Free energy of a spin-3/2 Heisenberg cluster of six sites

Quantum spins a, b, c, d, e, f of size 3/2 have H = ΣJ S·S′ = 3 (a·b + a·d + b·c + c·d) + a·e + b·e + c·e + d·e + e·f. With ħ and Boltzmann's constant 1, bound F = −T ln Z at T = 10.

Bounds are rounded outwards (lower ones down, upper ones up), and the gaps between them come from the printed numbers.

There are 4⁶ = 4096 states. With X = S(S + 1) = 15/4, the means mₙ of Hⁿ over them are m₁ = 0, m₂ = ΣJ²XX′/3 = (4×9×(15/4)² + 5×(15/4)²)/3 = 3075/16 and, with four triangles, abe, ade, bce and cde, m₃ = (2/3)ΣΠ(JX) − ΣJ³XX′/6 = (2/3)(4×10125/64) − (25425/16)/6 = 5025/32. Exact integer traces give the next ones as 29578845/256, 70184925/256.

Adding angular momenta, 3 b·(a + c) ≥ −18, 3 d·(a + c) ≥ −18 and e·(a + b + c + d + f) ≥ −51/4, so H ≥ −195/4. Parallel spins give the ceiling 153/4.

Z/4096 is the mean over the spectrum of φ(x) = exp(−(1/10)x), whose derivatives alternate in sign. A Gauss, Radau or Lobatto rule replaces the spectrum by a few weighted nodes with the same first K moments. It fixes none, one or both of those two ends as nodes, and the others are the roots of an orthogonal polynomial. By Hermite's remainder it overestimates Z if it has a node at −195/4, and otherwise underestimates it.
K = 2: Radau gives (41/548) φ(−195/4) + (507/548) φ(205/52) ≈ 9.799 + 0.624, so F ≥ −106.618.
   Radau gives 0.88389 φ(−5.0245) + 0.1161 φ(153/4) ≈ 1.4609 + 0.0025, so F ≤ −86.985.
K = 3: Lobatto gives 0.034506 φ(−195/4) + 0.8912 φ(−290/223) + 0.07428 φ(153/4) ≈ 4.519 + 1.015 + 0.002, so F ≥ −100.291.
   Gauss, from the roots of 656x² − 536x − 126075, gives 0.5147282 φ(−13.46065) + 0.4852718 φ(14.27773) ≈ 1.978 + 0.116, so F ≤ −90.568.
K = 4: Radau, from the roots of 486360x² − 4750306x − 76311785, gives 0.013088 φ(−195/4) + 0.64897 φ(−8.5609) + 0.33794 φ(18.328) ≈ 1.714 + 1.528 + 0.054, so F ≥ −95.105.
   Radau, from the roots of x² + 11.78277x − 128.8795, gives 0.3131616 φ(−18.68153) + 0.65137 φ(6.8988) + 0.03547 φ(153/4) ≈ 2.02814 + 0.32675 + 0.00077, so F ≤ −91.745.
K = 5: Lobatto, from the roots of x² + 3.6958x − 139.40, gives 0.0064369 φ(−195/4) + 0.43863 φ(−13.798) + 0.52794 φ(10.10) + 0.026996 φ(153/4) ≈ 0.843 + 1.743 + 0.192 + 0.001, so F ≥ −93.399.
   Gauss, from the roots of x³ − 1.90593x² − 599.639x + 209.265, gives 0.1702715 φ(−23.73235) + 0.6793 φ(0.3487) + 0.1504 φ(25.29) ≈ 1.8274 + 0.6560 + 0.0120, so F ≤ −92.322.
K = 6: Radau, from the roots of x³ − 12.044x² − 500.62x + 1800.0, gives 0.003024 φ(−195/4) + 0.26033 φ(−19.100) + 0.6291 φ(3.396) + 0.1075 φ(27.75) ≈ 0.3961 + 1.7580 + 0.4480 + 0.0067, so F ≥ −92.767.
   Radau, from the roots of x³ + 14.9719x² − 400.771x − 1965.94, gives 0.104367 φ(−27.0878) + 0.590454 φ(−4.39552) + 0.287539 φ(16.5115) + 0.0176403 φ(153/4) ≈ 1.567 + 0.916 + 0.055 + 0.0004, so F ≤ −92.493.

Twenty traces took 17 s. Gaps are relative to −T ln 4096 − F, which is 9.38 at the last row's midpoint, and K = 11 is skipped.
K | F ≥ | F ≤ | gap
6 | −92.767 | −92.493 | 2.9%
7 | −92.608 | −92.544 | 0.68%
8 | −92.572 | −92.558 | 0.15%
9 | −92.5636 | −92.5610 | 0.028%
10 | −92.56212 | −92.56167 | 0.0048%
12 | −92.561798 | −92.561787 | 0.00012%
13 | −92.5617910 | −92.5617895 | 1.6×10⁻⁵%
For the lower bound at K = 6, the bond-by-bond floor −255/4 gives −93.009, and the floor −39.76 from a certified diagonalization gives −92.665.

The susceptibility has χT = tr M²e^(−H/T)/Z, with M = ΣSᶻ. The same rules bound that trace, on the spectrum weighted by M², and it is divided by the opposite bound on Z. The mean of M² over all states is ΣX/3 = 15/2, that of M²H is (2/9)ΣJXX′ = 425/8, and higher powers of H give 61575/32, 4445405/128, 697327575/512, 68735317385/2048. With K = 12:
T | F ≥ | F ≤ | χT ≥ | χT ≤
40 | −335.100 | −335.099 | 6.314 | 6.315
20 | −171.114 | −171.113 | 5.373 | 5.374
10 | −92.562 | −92.561 | 4.030 | 4.031
5 | −58.672 | −58.662 | 2.63 | 2.65
5/2 | −46.88 | −45.94 | 1.09 | 2.85